A ground-state bootstrap for a spin-½ chain with XIX, YY and Z terms

Each site n ∈ ℤ has a spin ½, with Pauli matrices Xₙ, Yₙ, Zₙ, and

H = Σₙ [XₙXₙ₊₂ − 0.5 (YₙYₙ₊₁ + Zₙ)].

Without a trial state, bound ⟨YₙYₙ₊₁⟩ and the energy per site, e, in every translation-invariant ground state.

Bounds are rounded outwards (lower ones down, upper ones up). Widths and percentages come from the printed bounds.

A ground state is stationary and no local operator A can lower its energy, so ⟨[H, A]⟩ = 0 and ⟨A†[H, A]⟩ ≥ 0. Here

[H, Xₙ] = 2i(−0.5Yₙ + 0.5Yₙ₋₁Zₙ + 0.5ZₙYₙ₊₁),
[H, Yₙ] = 2i(0.5Xₙ + Xₙ₋₂Zₙ + ZₙXₙ₊₂),
[H, Zₙ] = 2i(−0.5Yₙ₋₁Xₙ − 0.5XₙYₙ₊₁ − Xₙ₋₂Yₙ − YₙXₙ₊₂).

A semidefinite program over locally translation-invariant density matrices on four spins gives only ⟨YₙYₙ₊₁⟩ ≥ −1. Each line adds one equation, or the real part of one inequality, rescaled and with its strings translated to the origin. It was picked for its gain and brevity, from up to 12 violated ones tried at that step. Its value at the previous optimum and the program's new bound follow. Any last steps that gained almost nothing are left out.
- A = 3X₁ − iZ₁Y₂: ⟨5Z₁ + 10Y₁Y₂ − 4X₁X₃ − 3Y₁Y₃⟩ ≥ 3 (was −13.00), and now ⟨YₙYₙ₊₁⟩ ≥ −0.244.
- A = X₁ + 2X₂ + iY₂: ⟨7Z₁ − X₁X₂ + 9Y₁Y₂ − 4Z₁Z₂ − 4X₁X₃ − 2X₁X₂Z₃ + Y₁Z₂Y₃ − 2X₁Z₂X₄⟩ ≥ 4 (was 1.30), and now ⟨YₙYₙ₊₁⟩ ≥ −0.192.
- A = Y₁X₂: ⟨Z₁ + X₁X₂ − Y₁Y₂ + Y₁Z₂Y₃ + 2Z₁X₂X₃ + 2X₁Z₃X₄⟩ = 0 (was 1.25), and now ⟨YₙYₙ₊₁⟩ ≥ −0.170.
- A = 3X₁ + iY₁: ⟨5Z₁ + 9Y₁Y₂ − 2X₁X₃⟩ ≥ 3 (was 1.41), and now ⟨YₙYₙ₊₁⟩ ≥ −0.121.

Starting afresh from ⟨YₙYₙ₊₁⟩ ≤ 1:
- A = Y₁X₂: ⟨Z₁ + X₁X₂ − Y₁Y₂ + Y₁Z₂Y₃ + 2Z₁X₂X₃ + 2X₁Z₃X₄⟩ = 0 (was −1.00), and now ⟨YₙYₙ₊₁⟩ ≤ 0.975.
- A = X₁ + 2iY₁ + iY₂: ⟨7Z₁ − X₁X₂ + Y₁Y₂ − 20X₁X₃ − 2X₁X₂Z₃ + Y₁Z₂Y₃ − 2X₁Z₂X₄⟩ ≥ 4 (was 1.07), and now ⟨YₙYₙ₊₁⟩ ≤ 0.929.

Starting afresh from e ≤ 1.146:
- A = X₁ − iY₁Z₂ − 2iZ₁Y₂: ⟨4Z₁ − 9X₁X₂ + 6Y₁Y₂ − 2Z₁Z₂ − 20X₁X₃ − 2Y₁Y₃ − 8X₁X₄⟩ ≥ 2 (was −35.93), and now e ≤ 0.649.
- A = 2X₁ + iY₁Z₂ − 2iZ₁Y₂: ⟨5Z₁ + 20X₁X₂ + 18Y₁Y₂ + 4Z₁Z₂ − 40X₁X₃ − 8Y₁Y₃ + 16X₁X₄⟩ ≥ 8 (was −51.22), and now e ≤ 0.147.
- A = 2X₁X₂ + iX₁Y₂ + iY₁X₂: ⟨8Z₁ − X₁X₂ + 6Y₁Y₂ − 4Z₁Z₂ − 4X₁X₃ − 2Y₁Y₂Z₃ − 2Z₁Y₂Y₃⟩ ≥ 4 (was −7.53), and now e ≤ −0.089.

The state may be averaged over complex conjugation and over the Pauli strings that commute with H, which settles many equations. With the remaining ones that fit the window (for single strings A within it), and the inequalities of all A on k adjacent spins, the bounds are as follows. Widths are those of e, relative to the estimate |e| ≈ 1.09799 from the trial state below.

spins | k | equations | ⟨YₙYₙ₊₁⟩ | e | width / |e| | time
3 | 1 | 0 | −0.242 to 0.993 | −1.225 to −0.499 | 66% | 0.06 s
4 | 2 | 2 | −0.027 to 0.879 | −1.221 to −0.531 | 63% | 0.09 s
5 | 3 | 12 | 0.103 to 0.638 | −1.129 to −0.697 | 39% | 0.3 s
6 | 3 | 56 | 0.123 to 0.611 | −1.129 to −0.705 | 39% | 6 s

A matrix-product state of bond dimension 32 has ⟨YₙYₙ₊₁⟩ = 0.1434 and proves e ≤ −1.09799. On six spins:

conditions | ⟨YₙYₙ₊₁⟩
equations only | −0.746 to 0.782
equations, k = 1 | −0.010 to 0.782
equations, k = 2 | 0.060 to 0.782
equations, k = 3 | 0.123 to 0.611
e ≤ −1.09799 only | 0.046 to 0.355
equations, k = 3, e ≤ −1.09799 | 0.131 to 0.267

The interval from commutators, of width 0.488, is 1.6 times wider than the one from the trial energy, of width 0.309. On six spins positivity alone gives e ≥ −1.129, and commutators add nothing to these digits. Without a trial state, the best bounds are 0.123 ≤ ⟨YₙYₙ₊₁⟩ ≤ 0.611 and −1.129 ≤ e ≤ −0.705. They come from the first table's row for six spins. The programs' certificates are not printed.